Order of two Bloch levels at k = (1/2, 1/2, 0) in a body-centred tetragonal lattice with space group I4₁/amd

A particle in the infinite continuum has H = −∇² + V, with

V = C₁ − 0.6 C₂
C₁ = cos x cos z − sin y sin z
C₂ = cos 2x − cos 2y

The coordinates are the phases bᵢ·r of the conventional cell's reciprocal basis, so ∇² = ∂x² + ∂y² + 1.5∂z², with energies in units of ħ²b₁²/2m. Reciprocal vectors G = (h, j, l) have integer entries with h + j + l even, and |G|² = h² + j² + 1.5l².

At Bloch vector k = (1/2, 1/2, 0), sector A is even under (x, y, z) → (−y + π/2, −x + π/2, −z + 3π/2), and odd under (−x, −y + π, z). Sector B is even under (−y + π/2, −x + 3π/2, z + π/2), and odd under (−x, −y, −z). Bound their lowest levels, E_A and E_B, and Δ = E_B − E_A.

Bounds are rounded outwards (lower ones down, upper ones up). Percentages, and bounds on Δ for this V, come from the printed numbers.

Term by term V ≥ −(1×2 + 0.6×2) = −3.2, and subdividing the cell proves V ≥ v = −2.62.

Sector A has symmetrized waves of kinetic energy 2, 2.5, 4, …, of which eleven are needed.

function | kinetic energy t | mean square
f₁ = cos(x/2 − y/2 + z) + sin(x/2 − y/2 − z) | 2 | 1
f₂ = cos(3x/2 − y/2) + sin(3x/2 − y/2) + cos(x/2 − 3y/2) − sin(x/2 − 3y/2) | 2.5 | 2
f₃ = cos(3x/2 + y/2 + z) − sin(3x/2 + y/2 − z) + sin(x/2 + 3y/2 + z) + cos(x/2 + 3y/2 − z) | 4 | 2
f₄ = sin(3x/2 + y/2 + z) − cos(3x/2 + y/2 − z) + cos(x/2 + 3y/2 + z) + sin(x/2 + 3y/2 − z) | 4 | 2
f₅ = sin(3x/2 − 3y/2 + z) − cos(3x/2 − 3y/2 − z) | 6 | 1
f₆ = cos(x/2 + y/2) cos 2z − sin(x/2 + y/2) cos 2z | 6.5 | 1/2
f₇ = cos(5x/2 − y/2 + z) + sin(5x/2 − y/2 − z) − cos(x/2 − 5y/2 + z) − sin(x/2 − 5y/2 − z) | 8 | 2
f₈ = sin(5x/2 − y/2 + z) + cos(5x/2 − y/2 − z) + sin(x/2 − 5y/2 + z) + cos(x/2 − 5y/2 − z) | 8 | 2
f₉ = cos(5x/2 − 3y/2) − sin(5x/2 − 3y/2) − cos(3x/2 − 5y/2) − sin(3x/2 − 5y/2) | 8.5 | 2
f₁₀ = cos(3x/2 − y/2 + 2z) + sin(3x/2 − y/2 − 2z) − cos(x/2 − 3y/2 + 2z) + sin(x/2 − 3y/2 − 2z) | 8.5 | 2
f₁₁ = cos(7x/2 − y/2) + sin(7x/2 − y/2) − cos(x/2 − 7y/2) + sin(x/2 − 7y/2) | 12.5 | 2

C₁f₁ = (1/4) f₂ + (1/2) f₆ + (1/4) f₁₀
C₂f₁ = −(1/2) f₄ + (1/2) f₇
Vf₁ = 0.25 f₂ + 0.3 f₄ + 0.5 f₆ − 0.3 f₇ + 0.25 f₁₀
C₁f₂ = (1/2) f₁ + (1/4) f₃ + (1/4) f₄ − (1/2) f₅ + (1/4) f₇ + (1/4) f₈
C₂f₂ = (1/2) f₉ + (1/2) f₁₁
Vf₂ = 0.5 f₁ + 0.25 f₃ + 0.25 f₄ − 0.5 f₅ + 0.25 f₇ + 0.25 f₈ − 0.3 f₉ − 0.3 f₁₁

So f₁ has energy θ = 2, and squared couplings (after normalization) w₂ = 0.25²×2 = 0.125, w₄ = 0.3²×2 = 0.18, w₆ = 0.5²/2 = 0.125, w₇ = 0.3²×2 = 0.18 and w₁₀ = 0.25²×2 = 0.125. Orthogonal to f₁ and f₂, H ≥ t + v ≥ 4 − 2.62 = 1.38. So E = 1.13 is a lower bound if the Schur complement of H − E on f₁ and f₂ is nonnegative. Each other function lowers that by at most the product of its couplings over t + v − E, which leaves [[a, b], [b, c]], with
a = 0.87 − 0.18/0.25 − 0.125/2.75 − 0.18/4.25 − 0.125/4.75 ≥ 0.035
c = 2.74 − 0.25/0.25 − 0.25/2.25 − 0.25/4.25 − 0.18/4.75 − 0.18/8.75 ≥ 1.511
|b| = |0.5 − 0.15/0.25 + 0.15/4.25| ≤ 0.065
As a > 0 and ac ≥ b², E_A ≥ 1.13. From above, f₁ + u f₂ has energy (2 + u + 5 u²)/(1 + 2 u²), and u = −0.37 gives E_A ≤ 1.82.

Sector B starts at t = 0.5, 2, 2.5, …, of which nine are needed.

function | t | mean square
g₁ = sin(x/2 + y/2) | 0.5 | 1/2
g₂ = sin(x/2 − y/2 + z) | 2 | 1/2
g₃ = sin(3x/2 − y/2) + sin(x/2 − 3y/2) | 2.5 | 1
g₄ = sin(3x/2 + y/2 + z) − sin(x/2 + 3y/2 − z) | 4 | 1
g₅ = sin(3x/2 + y/2 − z) + sin(x/2 + 3y/2 + z) | 4 | 1
g₆ = sin(5x/2 + y/2) − sin(x/2 + 5y/2) | 6.5 | 1
g₇ = cos(x/2 + y/2) sin 2z | 6.5 | 1/4
g₈ = sin(5x/2 − y/2 + z) − sin(x/2 − 5y/2 + z) | 8 | 1
g₉ = sin(3x/2 − y/2 + 2z) − sin(x/2 − 3y/2 + 2z) | 8.5 | 1

C₁g₁ = −(1/2) g₂ + (1/4) g₄ + (1/4) g₅
C₂g₁ = −(1/2) g₃ + (1/2) g₆
Vg₁ = −0.5 g₂ + 0.3 g₃ + 0.25 g₄ + 0.25 g₅ − 0.3 g₆
C₁g₂ = −(1/2) g₁ + (1/4) g₃ + (1/2) g₇ + (1/4) g₉
C₂g₂ = −(1/2) g₅ + (1/2) g₈
Vg₂ = −0.5 g₁ + 0.25 g₃ + 0.3 g₅ + 0.5 g₇ − 0.3 g₈ + 0.25 g₉

Here θ = 0.5, and w₂ = 0.5² = 0.25, w₃ = 0.3²×2 = 0.18, w₄ = 0.25²×2 = 0.125, w₅ = 0.25²×2 = 0.125 and w₆ = 0.3²×2 = 0.18. Keeping g₁ and g₂, with E = −0.54 below 2.5 − 2.62:
a = 1.04 − 0.18/0.42 − 0.25/1.92 − 0.18/4.42 ≥ 0.44
c = 2.54 − 0.125/0.42 − 0.18/1.92 − 0.125/4.42 − 0.18/5.92 − 0.125/6.42 ≥ 2.07
|b| = |−0.5 − 0.15/0.42 − 0.15/1.92| ≤ 0.936
As a > 0 and ac ≥ b², E_B ≥ −0.54. From above, g₁ + u g₂ has energy (0.5 − u + 2 u²)/(1 + u²), and u = 0.3 gives E_B ≤ 0.35.

So far −2.36 ≤ Δ ≤ −0.78, which already puts B lower. Now let P project on a sector's n functions of least kinetic energy, listed above or not. Ritz's upper bound ignores the rest. Schur's lower bound keeps the couplings to them, but lowers V to −2.62 among them. Aronszajn's lowers W = V + 2.62 ≥ 0 to WP(PWP)⁻¹PW, and also bounds the second level, which Temple's inequality needs.

sector | n | Ritz (upper) | Schur | Aronszajn | Temple | (upper − best lower)/splitting | time
A | 1 | 2.00 | −0.19 | −0.14 | no bound | 135% | 5 ms
A | 4 | 1.78 | 1.62 | 1.63 | 0.80 | 9.4% | 4 ms
A | 9 | 1.710 | 1.670 | 1.672 | 1.456 | 2.4% | 5 ms
A | 22 | 1.68508 | 1.68457 | 1.68458 | 1.67658 | 0.031% | 6 ms
A | 51 | 1.6846541 | 1.6846515 | 1.6846515 | 1.6845735 | 0.00016% | 10 ms
B | 1 | 0.50 | −0.88 | −0.75 | no bound | 79% | 4 ms
B | 3 | 0.24 | −0.07 | −0.03 | −0.34 | 17% | 4 ms
B | 7 | 0.140 | 0.070 | 0.075 | −0.032 | 4.1% | 5 ms
B | 16 | 0.0962 | 0.0941 | 0.0942 | 0.0849 | 0.13% | 5 ms
B | 37 | 0.094567 | 0.094523 | 0.094523 | 0.094121 | 0.0028% | 7 ms
B | 85 | 0.09452801 | 0.09452798 | 0.09452798 | 0.09452763 | 1.9×10⁻⁶% | 16 ms

Hence −1.59012612 ≤ Δ ≤ −1.59012349, and B is lower. Among all the levels at this k (uncertified), E_A is shared by bands 3 and 4 and E_B is shared by bands 1 and 2.

First-order perturbation theory gives Δ = −1.5. Second order gives 2 − 0.125/0.5 − 0.18/2 − 0.125/4.5 − 0.18/6 − 0.125/6.5 ≈ 1.583 for A, which is provably too low, by about 6.4% of |Δ|. For B it gives 0.5 − 0.25/1.5 − 0.18/2 − 0.25/3.5 − 0.18/6 ≈ 0.142, which is provably too high, by about 3.0% of |Δ|.

By Hellmann–Feynman, ⟨C⟩ is a level's slope in that term's amplitude. Every term has mean 0 in f₁ and g₁. The means in the converged states are uncertified, and the last column is proved.

term | mean in state A | in state B | Δ without the term
C₁ | −0.37 | −0.52 | [−1.51, −1.49]
C₂ | 0.28 | 0.48 | [−1.49, −1.48]